15 spin-polarized electrons on Haldane's sphere at 2l = 22 with Coulomb repulsion in graphene's n = 1 level

N = 15 spin-polarized electrons share the 23 orbitals of one Landau level on a sphere, a finite shell with l = 11. That is the value 2l = (5/3) N − 3 of the Read–Rezayi ν = 3/5 state. With n_m the number of pairs of angular momentum 2l − m (m odd), and Haldane's pseudopotentials V_m as coefficients,
H = 0.5388 n₁ + 0.3294 n₃ + 0.2581 n₅ + 0.2232 n₇ + 0.202 n₉ + 0.1879 n₁₁ + 0.1781 n₁₃ + 0.1712 n₁₅ + 0.1665 n₁₇ + 0.1634 n₁₉ + 0.1618 n₂₁.
These are the rounded values for 1/r (in units of e²/εℓ) in graphene's n = 1 level (equal parts of n = 0 and n = 1), with r the chord in magnetic lengths ℓ and radius √(21/2). There is no neutralizing background. Bound the ground-state energy E.

Bounds are rounded outwards (lower ones down, upper ones up), and the certificate's constant down. Gaps come from the printed numbers.

The 11 numbers n_m ≥ 0 sum to 105. Spread evenly over the pair states they give 29.531, the mean energy of all 490,314 states. The occupations 10011111111000001111110 of the L_z orbitals give E ≤ 28.749. An unrestricted determinant (0.1 s) gives E ≤ 28.576. The best vector in 12,346 occupation states (1 s) gives E ≤ 28.350. Gaps to the best upper bound are given as shares of the 1.181 gained below that mean.

Minimizing ⟨H⟩ over mean n_m, under conditions that every state obeys, bounds E from below. The rank-k density multipole has the square G_k = 15 + 2 Σ R_k(m) n_m ≥ 0, where the 6j symbol in R_k(m) = 23(−1)^m{11 11 22−m; 11 11 k} makes it a polynomial in x = (22 − m)(23 − m)/264 − 1: R₁ = x, R₂ = (264 x² + x − 88)/175. The eight holes form h_m = n_m − (7/23) w_m ≥ 0 pairs in a channel of w_m states, so n₁ ≥ 301/23, n₃ ≥ 273/23, n₅ ≥ 245/23 and so on.
With G₁ alone, the minimum 23.721 has n₅ = 90/11 and n₇ ≈ 96.82, where R₁ ≈ 0.159, −0.091 and G₁ = 0. Dually, with rounded multipliers, every V_m ≥ 0.2358 + 0.1396 R₁, and Σ R_k n_m ≥ −7.5, so E ≥ 105·0.2358 − 7.5·0.1396 ≥ 23.712.
With G₁ and G₂ alone, the minimum 25.938 has n₃ ≈ 18.01, n₅ ≈ 61.58 and n₂₁ ≈ 25.40, where R₂ ≈ −0.209, −0.464, 0.977 and G₁ = G₂ = 0. Dually, again with rounded multipliers, every V_m ≥ 0.2657 + 0.1825 R₁ + 0.0790 R₂, so E ≥ 105·0.2657 − 7.5·0.2615 ≥ 25.937.
With G₁, …, G₃ alone, the minimum 27.110 has n₁ ≈ 0.555, n₃ ≈ 53.29, n₁₁ = 15 and n₁₃ ≈ 36.16, where R₃ ≈ −0.054, −0.455, 0.443, 0.281 and G₁ = G₂ = G₃ = 0.
With G₁, …, G₄ alone, the minimum 27.787 has n₁ ≈ 6.92, n₃ ≈ 39.38, n₉ ≈ 22.71, n₁₁ ≈ 25.96 and n₂₁ ≈ 10.03, where R₄ ≈ −0.341, −0.220, 0.070, −0.283, 0.924 and G₁ = G₂ = G₃ = G₄ = 0.
Each row gives the bound, and the multipole that its minimum violates most, both from unrounded n_m.
conditions | E ≥ | gap | worst multipole | time
G_k, k ≤ 1 | 23.721 | 392% | G₂ = −88 | <1 ms
G_k, k ≤ 2 | 25.938 | 204% | G₃ = −80 | <1 ms
G_k, k ≤ 3 | 27.110 | 105% | G₄ = −49 | <1 ms
G_k, k ≤ 4 | 27.787 | 48% | G₁₁ = −26 | 1 ms
G_k, k ≤ 5 | 27.861 | 41% | G₈ = −22 | 2 ms
G_k, k ≤ 6 | 27.861 | 41% | G₈ = −22 | 1 ms
G_k, k ≤ 8 | 27.867 | 41% | G₉ = −33 | 2 ms
G_k, k ≤ 10 | 27.894 | 39% | G₁₁ = −20 | 2 ms
G_k, k ≤ 12 | 27.956 | 33% | G₁₃ = −7.7 | 3 ms
G_k, k ≤ 16 | 27.969 | 32% | G₂₀ = −1.9 | 5 ms
G_k, k ≤ 20 | 27.972 | 32% | all ≥ 0 | 7 ms
all G_k, holes | 28.237 | 9.6% | all ≥ 0 | 10 ms
Onsager's choice, subtracting the potential's own multipole expansion, gives 27.886 (gap 39%).

A rounded certificate for the full linear program subtracts
0.09334 G₁ + 0.04568 G₂ + 0.01372 G₃ + 0.00236 G₁₂ + 0.0016 G₁₃ + 0.00136 G₁₄ + 0.08814 h₁ + 0.00261 h₉ + 0.00416 h₁₉ + 0.00226 h₂₁
from H, leaving the constant −1.185043 and pair energies ≥ 0.280212. So E ≥ 105·0.280212 − 1.185043 ≥ 28.237. The best trial state's excess of 0.113 over that sits, by unrounded values, in G₃ (30%), G₂ (25%), G₁ (13%), G₁₂ (8%), h₉ (6%) and G₁₃ (6%), with the other 12% in smaller terms.

For cubic O, O†O + OO† has no three-body part, so it constrains the n_m too. Its positivity for O = a†a†a† (T1: 29 blocks up to 4×4, 40 ms) leaves the bound as it is. Adding O = a†a†a (T2: 33 blocks up to 11×11, 0.1 s) gives 28.304 (gap 3.9%). In all, 28.304 ≤ E ≤ 28.350, with the lower bound from the run with T2, whose own certificate isn't printed.

The mean n_m for m ≤ 19 at each optimum, and the structure factor from all the unrounded n_m (uncertified):
m | x | spread evenly | linear program | + T1, T2 | best trial
1 | 0.75 | 17.85 | 13.09 | 13.09 | 13.12
3 | 0.44 | 16.19 | 15.36 | 18.11 | 19.00
5 | 0.16 | 14.53 | 24.09 | 17.36 | 15.95
7 | −0.09 | 12.87 | 10.15 | 12.96 | 12.76
9 | −0.31 | 11.21 | 8.22 | 10.35 | 10.92
11 | −0.50 | 9.55 | 7.68 | 9.16 | 9.57
13 | −0.66 | 7.89 | 9.34 | 8.18 | 8.19
15 | −0.79 | 6.23 | 9.73 | 6.73 | 6.57
17 | −0.89 | 4.57 | 4.31 | 4.91 | 4.76
19 | −0.95 | 2.91 | 2.13 | 2.95 | 2.94
G_k/15 for k = 1, …, 12, linear program: 0, 0, 0, 0.55, 1.57, 0.23, 0.10, 0.54, 0.63, 0.93, 0.39, 0.
+ T1, T2: 0.00, 0.02, 0.12, 0.61, 0.91, 0.62, 0.53, 0.49, 0.46, 0.39, 0.31, 0.25.
Best trial: 0.01, 0.04, 0.17, 0.51, 0.83, 0.73, 0.60, 0.48, 0.38, 0.32, 0.27, 0.26.

Adding ⟨H⟩ ≤ 28.35 and extremizing each quantity proves that every ground state has 13.08 ≤ ⟨n₁⟩ ≤ 13.54, 16.83 ≤ ⟨n₃⟩ ≤ 19.97, 4.86 ≤ ⟨G₅⟩ ≤ 19.60 and G₁ ≤ 0.511. As L(L + 1) = 132 G₁, its angular momentum is L ≤ 7, out of a possible 60.